The lowest energy per electron in the attractive Hubbard model on the cross-linked ladder

Spin-½ electrons move on an infinite one-dimensional lattice with sites A and B in each cell. Each cell's bonds, with the far end's cell offset in brackets, are of three types:
  α (legs): A–A(1), B–B(1), with t = 1
  β (rungs): A–B, with t = 1
  γ (diagonals): A–B(1), B–A(1), with t = 0.5
Each site has five bonds.

  H = −Σ_bonds t T_ij + Σ_sites U d_i,

with T_ij = Σ_σ (c†_iσ c_jσ + h.c.), n_i = n_i↑ + n_i↓ and d_i = n_i↑ n_i↓. Here U = −4. What is the least x = x_c for which H + xN ≥ 0 at every electron number N? Then −x_c is the infimum of the energy per electron.

Bounds are rounded outwards (lower ones down, upper ones up), and Lanczos's values of Δ up. Percentages come from the printed bounds.

A lower bound on x_c. A pair of energy Δ shows that x_c ≥ −Δ/2. At wave number k the one-electron levels solve ε² + (4 cos k)ε + 0.5 − 2 cos k + 1.5 cos 2k = 0. Apply c†_A↑ c†_A↓ + c†_B↑ c†_B↓, summed over the cells R with phase exp(ikR) at k = 0, to the empty lattice. Lanczos's recursion from this state has the diagonal elements −4, −24/7, −3968/3465, ≈−2.5971, ≈−1.6740 and squared couplings 14, 495/49, ≈8.9173, ≈8.1311. Numbers marked ≈ are rounded from exact fractions, which the later steps use. Two vectors give Δ = −26/7 − √(4/49 + 14) ≤ −7.4668, and further ones −8.1969, −8.3891 and −8.4497.
A larger basis has every configuration, up to translation, that H reaches in a few steps from a pair within one site. With 100 of them, the lowest Δ is about −8.493 at k = 0, −8.309 at π/6, −7.777 at π/3, −6.967 at π/2, −6.017 at 2π/3, −5.180 at 5π/6 and −4.828 at π. At k = 0 the proved bounds are:
steps | configurations | x_c is at least
1 | 12 | 3.8474
2 | 20 | 4.1222
3 | 28 | 4.2005
4 | 36 | 4.2279
6 | 52 | 4.2431
9 | 76 | 4.2462
12 | 100 | 4.2465
One electron at k = 0 has energy at most −4.0000, so x_c ≥ 4, which is no better.

An upper bound. Spread the terms of one cell of H + xN over equivalent places in a cluster operator h, or in several (I, II, …). The whole is then a positive sum of symmetric copies of these, so if the empty state is lowest in each, it is an exact ground state. The table has the least x for which this was proved, with each type of term's total shared equally and with the shares optimized. In equal sharing, each of several clusters counts once for every symmetric copy that it has per cell. All sites are equivalent. Sites are named by position, so B1 is site B of cell 1.
row | sites | bonds | equal weights | optimized | excess over 4.2465 | seconds
(a) | A0 B0; A0 A1; A0 B1 | 1β; 1α; 1γ | 6.100 | 5.124 | 21% | <0.1
(b) | A0 B0 A1 | 1α 1β 1γ | 4.973 | 4.829 | 14% | <0.1
(c) | A0 B0 A1 B1 | 2α 2β 2γ | 4.673 | 4.673 | 10% | <0.1
(d) | A0 B0 A1 B1 A2 | 3α 2β 3γ | 4.765 | 4.562 | 7.4% | 0.1
(e) | A0 B0 A1 B1 A2 B2 | 4α 3β 4γ | 4.719 | 4.490 | 5.7% | 0.2
(f) | A0 B0 A1 B1 A2 B2 A3 | 5α 3β 5γ | 4.784 | 4.440 | 4.6% | 2
(g) | A0 B0 A1 B1 A2 B2 A3 B3 | 6α 4β 6γ | 4.694 | 4.400 | 3.6% | 4

Row (a), with sites numbered from 1 as listed, has bonds β 12 in I, α 12 in II and γ 12 in III. At x = 5.13, take
  h on I = −T_12 − 2(d_1 + d_2)/2 + 2.564(n_1 + n_2)/2.
  h on II = −2 T_12 − 4(d_1 + d_2)/2 + 5.129(n_1 + n_2)/2.
  h on III = −T_12 − 2(d_1 + d_2)/2 + 2.567(n_1 + n_2)/2.
With 1, 2, … electrons the lowest levels are all positive: about 0.28, 0.002, 1.85, 3.13 on I; 0.56, 0.006, 3.69, 6.26 on II; 0.28, 0.005, 1.85, 3.13 on III. So x_c ≤ 5.13. The table's 5.124 has a separate certificate, not shown, with less rounded coefficients.

Row (b) has bonds α 13, β 12, γ 23. At x = 4.83, take
  h = −2 T_13 − T_12 − T_23 − 3.414 d_1 − 1.173 d_2 − 3.413 d_3 + 3.829 n_1 + 2.002 n_2 + 3.829 n_3.
The levels are all positive: about 0.50, 0.002, 2.64, 4.41, 8.90, 11.32. So x_c ≤ 4.83. The table's 4.829 has a separate certificate.

Row (d) has bonds α 13 24 35, β 12 34, γ 14 23 45. At x = 4.57, take
  h = −1.001 T_13 − 0.007 T_24 − 0.992 T_35 − 0.008 T_12 − 0.992 T_34 − 0.005 T_14 − 0.998 T_23 + 0.003 T_45 − 0.739 d_1 − 0.738 d_2 − 5.098 d_3 − 0.723 d_4 − 0.702 d_5 + 1.022 n_1 + 1.02 n_2 + 5.103 n_3 + 1.006 n_4 + 0.989 n_5.
The levels are all positive: about 0.19, 0.007, 0.82, 1.19, 2.03, 2.39, 3.28, 3.60, 8.14, 10.28. So x_c ≤ 4.57. The table's 4.562 has a separate certificate.

Row (e) has bonds α 13 24 35 46, β 12 34 56, γ 14 23 36 45. At x = 4.49, take
  h = −2(T_13 + T_24 + T_35 + T_46)/4 − 0.075(T_12 + T_56)/2 − 0.925 T_34 − (T_14 + T_23 + T_36 + T_45)/4 − 2.378(d_1 + d_2 + d_5 + d_6)/4 − 5.622(d_3 + d_4)/2 + 3.145(n_1 + n_2 + n_5 + n_6)/4 + 5.835(n_3 + n_4)/2.
The levels are all positive: about 0.14, 0.0001, 0.62, 0.90, 1.57, 1.83, 2.49, 2.77, 4.76, 5.88, 8.79, 9.96. So x_c ≤ 4.49.

Row (g) is best, and equal weights reach only 4.673. Result: 4.2465 ≤ x_c ≤ 4.4. So no larger complex can lie more than 0.1535 per electron below the best of the trial states. The upper bound comes from row (g), by a separate certificate that is not shown.